Squares of differential operators for a quartic dispersion

(a) On the line, with p = −i d/dx, let H = p⁴ + 3px²p + 2p² + 2x⁴. Enclose E₀, the infimum of ⟨H⟩.
(b) As in (a), with H = p⁴ + 3px²p + 2p² + 4x⁴.

Bounds are rounded outwards (lower ones down, upper ones up). Gaps and percentages come from the rounded numbers as printed.

(a) H is real, so take ψ real. Products are reduced by parts: ∫fψψ′ = −½∫f′ψ², ∫fψ′ψ″ = −½∫f′ψ′² and ∫fψψ″ = ∫(½f″ψ² − fψ′²).

The squares
  ‖ψ″ − (7/5)x²ψ + (5/4)ψ‖² = ⟨p⁴ + (14/5)px²p − (5/2)p² + (49/25)x⁴ − (7/2)x² − 99/80⟩
  (1/25)‖x²ψ‖² = ⟨(1/25)x⁴⟩
  (1/5)‖xψ′‖² = ⟨(1/5)px²p⟩
  (9/2)‖ψ′ + (79/90)xψ‖² = ⟨(9/2)p² + (6241/1800)x² − 79/20⟩
  (59/1800)‖xψ‖² = ⟨(59/1800)x²⟩
add up to ⟨H − 83/16⟩, so E₀ ≥ 83/16 > 5.187.

Mixing xψ′ into the squares does better:
  ‖ψ″ + (5/4)x²ψ + (9/4)xψ′ + (5/4)ψ‖² = ⟨p⁴ + (41/16)px²p − (19/4)p² + (25/16)x⁴ − (85/16)x² + 5/4⟩
  (7/16)‖x²ψ + xψ′ − (1/7)ψ‖² = ⟨(7/16)px²p + (7/16)x⁴ − (23/16)x² + 1/14⟩
  (27/4)‖ψ′ + xψ‖² = ⟨(27/4)p² + (27/4)x² − 27/4⟩
These add up to ⟨H − 38/7⟩, so E₀ ≥ 38/7 > 5.428.

The state e^(−x²/2) has ⟨p⁴⟩ = 3/4, ⟨px²p⟩ = 3/4, ⟨p²⟩ = 1/2 and ⟨x⁴⟩ = 3/4, so E₀ ≤ 3/4 + 9/4 + 1 + 3/2 = 11/2 = 5.5.

So 5.428 ≤ E₀ ≤ 5.500, a gap of 1.8% of the height above the least value of H's Weyl symbol (3.99). Numerically (uncertified) E₀ ≈ 5.4873. On the same scale the lower bounds 5.187 and 5.428 miss it by 7.5% and 1.5%, and the upper by 0.32%.

(b) The squares
  ‖ψ″ − (3/2)x²ψ + ψ‖² = ⟨p⁴ + 3px²p − 2p² + (9/4)x⁴ − 3x² − 2⟩
  (7/4)‖x²ψ − (2/7)ψ‖² = ⟨(7/4)x⁴ − x² + 1/7⟩
  4‖ψ′ + xψ‖² = ⟨4p² + 4x² − 4⟩
add up to ⟨H − 41/7⟩, so E₀ ≥ 41/7 > 5.857.

Mixing xψ′ into the squares does better:
  ‖ψ″ + 2x²ψ + (21/8)xψ′ + (9/8)ψ‖² = ⟨p⁴ + (185/64)px²p − (39/8)p² + 4x⁴ − (45/4)x² + 37/16⟩
  (7/64)‖xψ′ + (3/7)ψ‖² = ⟨(7/64)px²p − 3/112⟩
  (55/8)‖ψ′ + (14/11)xψ‖² = ⟨(55/8)p² + (245/22)x² − 35/4⟩
  (5/44)‖xψ‖² = ⟨(5/44)x²⟩
These add up to ⟨H − 181/28⟩, so E₀ ≥ 181/28 > 6.464.

The state e^(−2x²/3) has ⟨p⁴⟩ = 4/3, ⟨px²p⟩ = 3/4, ⟨p²⟩ = 2/3 and ⟨x⁴⟩ = 27/64, so E₀ ≤ 4/3 + 9/4 + 4/3 + 27/16 = 317/48 < 6.605.

So 6.464 ≤ E₀ ≤ 6.605, a gap of 2.8% of the height above the least value of H's Weyl symbol (5.08). Numerically (uncertified) E₀ ≈ 6.5786. On the same scale the lower bounds 5.857 and 6.464 miss it by 14% and 2.3%, and the upper by 0.52%.